Is there a complete gap above band 1 of a hexagonal lattice with plane group p31m?

An atom in the infinite continuum has H = −∇² + V with

V = −[cos x + cos y + cos(x − y)] − 0.6 [sin(2x − y) − sin(x − 2y) − sin(x + y)] + [cos 2x + cos 2y + cos(2x − 2y)] − 0.5 [cos(3x − 2y) + cos(3x − y) + cos(2x − 3y) + cos(2x + y) + cos(x − 3y) + cos(x + 2y)].

The coordinates are the phases bᵢ·r of the cell's reciprocal basis, so ∇² = ∂x² + ∂x∂y + ∂y², with energies in units of ħ²b₁²/2m. Reciprocal vectors G = (h, j) have integer entries, and |G|² = h² + hj + j². Bound Δ = min E₂(k) − max E₁(k), over the whole Brillouin zone of the primitive cell.

Bounds are rounded outwards (lower ones down, upper ones up), and squared distances are rounded up. Percentages and bounds on Δ come from the printed numbers, unless marked “before rounding” or “by slope”.

Term by term V ≥ −(1×3 + 0.6×3 + 1×3 + 0.5×6) = −10.8, and subdividing the cell proves V ≥ v = −3.03. Treated as separate oscillators (uncertified), the wells give Δ ≈ 0.34.

well at (in units of π) | per primitive cell | V | curvatures κ | quanta √(2κ) | lowest level
(0.44, 0.75) | 6 | −3.02 | 5.11, 9.86 | 3.20, 4.44 | 0.80
(0, 0) | 1 | −3.00 | 6.00, 6.00 | 3.46, 3.46 | 0.46

Symmetry and time reversal leave 1/12 of the zone, a triangle with corners Γ = (0, 0), M = (1/2, 0) and K = (1/3, 1/3), where |k|² ≤ 1/3. Plane waves up to a cutoff give upper bounds. On the rest H(k) ≥ d(G) = (|G| − |k|max)² − 3.03. If every d exceeds −0.4, subtracting Σ V|G⟩⟨G|V/(d + 0.4) over them (Schur) gives a lower matrix, whose levels below −0.4 are lower bounds at every k. Where a coarse search puts the edges, the two matrices give:

G² up to | waves | least d | E₁ at K | E₂ at M
3 | 13 | (√4 − 0.577)² − 3.03 ≈ −1.0 | ≤ −1.046, no lower bound | ≤ −0.275, no lower bound
4 | 19 | (√7 − 0.577)² − 3.03 ≈ 1.2 | [−1.435, −1.072] | [−0.871, −0.457]
13 | 55 | (√16 − 0.577)² − 3.03 ≈ 8.7 | [−1.1523, −1.1496] | [−0.5436, −0.5358]
27 | 97 | (√28 − 0.577)² − 3.03 ≈ 19.2 | [−1.151426, −1.151343] | [−0.54147, −0.54131]
49 | 187 | (√52 − 0.577)² − 3.03 ≈ 41.0 | [−1.151407, −1.151406] | [−0.541437, −0.541436]

With 187 waves, the symmetry points and corners show that Δ ≤ −0.541 + 1.152 = 0.611:

k | levels for V = 0 | E₁ | E₂
Γ | 0, 1 (×6) | [−1.174, −1.173] | [−0.475, −0.474]
M | 1/4 (×2) | [−1.154, −1.153] | [−0.542, −0.541]
K | 1/3 (×3) | [−1.152, −1.151] | [−0.522, −0.521]

In between, use that H(k) − |k|² is affine in k. Cut the domain into six cells and freeze the lowest state of each centre. Its energy is at least E₁ and convex in k, so the corners prove E₁ ≤ −1.121, as the worst cell keeps the better bound that the same test gave on a larger cell, from which it was cut:

corners | top Ritz value there | bound kept from a larger cell
Γ, (1/4, 0), (1/6, 1/6) | −1.147, −1.155, −1.146 | –
(1/6, 1/6), (1/3, 1/12), K | −1.143, −1.147, −1.117 | −1.121 on (1/6, 1/6), M, K
(1/4, 0), (1/3, 1/12), (1/6, 1/6) | −1.157, −1.149, −1.155 | –
(1/4, 0), M, (1/3, 1/12) | −1.146, −1.135, −1.154 | –
(1/3, 1/12), (5/12, 1/6), K | −1.139, −1.150, −1.134 | –
(1/3, 1/12), M, (5/12, 1/6) | −1.148, −1.146, −1.145 | –

For E₂, cut the domain afresh, and in each cell add to the lower matrix a large multiple of the projector on the centre's lowest state. That has rank one, so the least eigenvalue μ is still at most E₂. For any point c, μ − |k − c|² is concave in k, so its least value at the corners bounds the whole cell. With rounded entries this gives E₂ ≥ −0.563:

corners | μ there | c | squared distance to c | least difference
Γ, (1/4, 0), (1/6, 1/6) | −0.495, −0.515, −0.525 | (0.11, 0.11) | 0.037, 0.017, 0.010 | −0.535
(1/6, 1/6), (1/3, 1/12), K | −0.528, −0.532, −0.550 | (0.27, 0.27) | 0.033, 0.028, 0.013 | −0.563
(1/4, 0), (1/3, 1/12), (1/6, 1/6) | −0.511, −0.538, −0.514 | (1/3, 1/12) | 0.021, 0, 0.021 | −0.538
(1/4, 0), M, (1/3, 1/12) | −0.523, −0.557, −0.532 | (0.44, 0) | 0.037, 0.004, 0.010 | −0.561
(1/3, 1/12), (5/12, 1/6), K | −0.541, −0.538, −0.536 | (0.33, 0.2) | 0.014, 0.006, 0.019 | −0.555
(1/3, 1/12), M, (5/12, 1/6) | −0.539, −0.544, −0.539 | (0.44, 0.06) | 0.010, 0.004, 0.010 | −0.549

Conversely, E₁ ≥ −1.151407 at K and E₂ ≤ −0.541436 at M, so Δ ≤ 0.609971. The slack is the distance to that, as a share of its size. Now bisect the worst cell repeatedly, each half keeping its parent's bound if that is better. Here the corner values and distances aren't rounded. For comparison, the last column uses only that √(E + 3.03) has slope at most 1 in k, with at least as many cells.

cells | max E₁ ≤ | min E₂ ≥ | Δ ≥ | slack | time | Δ ≥, by slope
1 + 1 | −1.056 | −0.651 | 0.405 | 34% | 68 ms | −1.415
6 + 6 | −1.121 | −0.561 | 0.560 | 8.2% | 0.6 s | −0.363
24 + 24 | −1.1487 | −0.5418 | 0.6069 | 0.50% | 2.5 s | 0.149
100 + 100 | −1.151367 | −0.541437 | 0.609930 | 0.0067% | 8.7 s | 0.391

So 0.609930 ≤ Δ ≤ 0.609971, and the gap is complete. Before rounding, the cutoff's uncertainty in the two levels behind the upper bound makes up under 1% of this interval. Discarding the cells whose bounds rule them out puts the maximum within 0.055 of K and the minimum within 0.0012 of M, up to symmetry, so the gap is indirect. The oscillator estimate is about 0.56 times the gap.

The same proof at other depths gives:

V scaled by | max E₁ | min E₂ | Δ
0.25 | [0.025, 0.026] | [0.275, 0.276] | [0.249, 0.251]
0.5 | [−0.342, −0.340] | [0.116, 0.117] | [0.456, 0.459]
0.75 | [−0.737, −0.735] | [−0.175, −0.174] | [0.560, 0.563]
1 | [−1.151407, −1.151367] | [−0.541437, −0.541436] | [0.609930, 0.609971]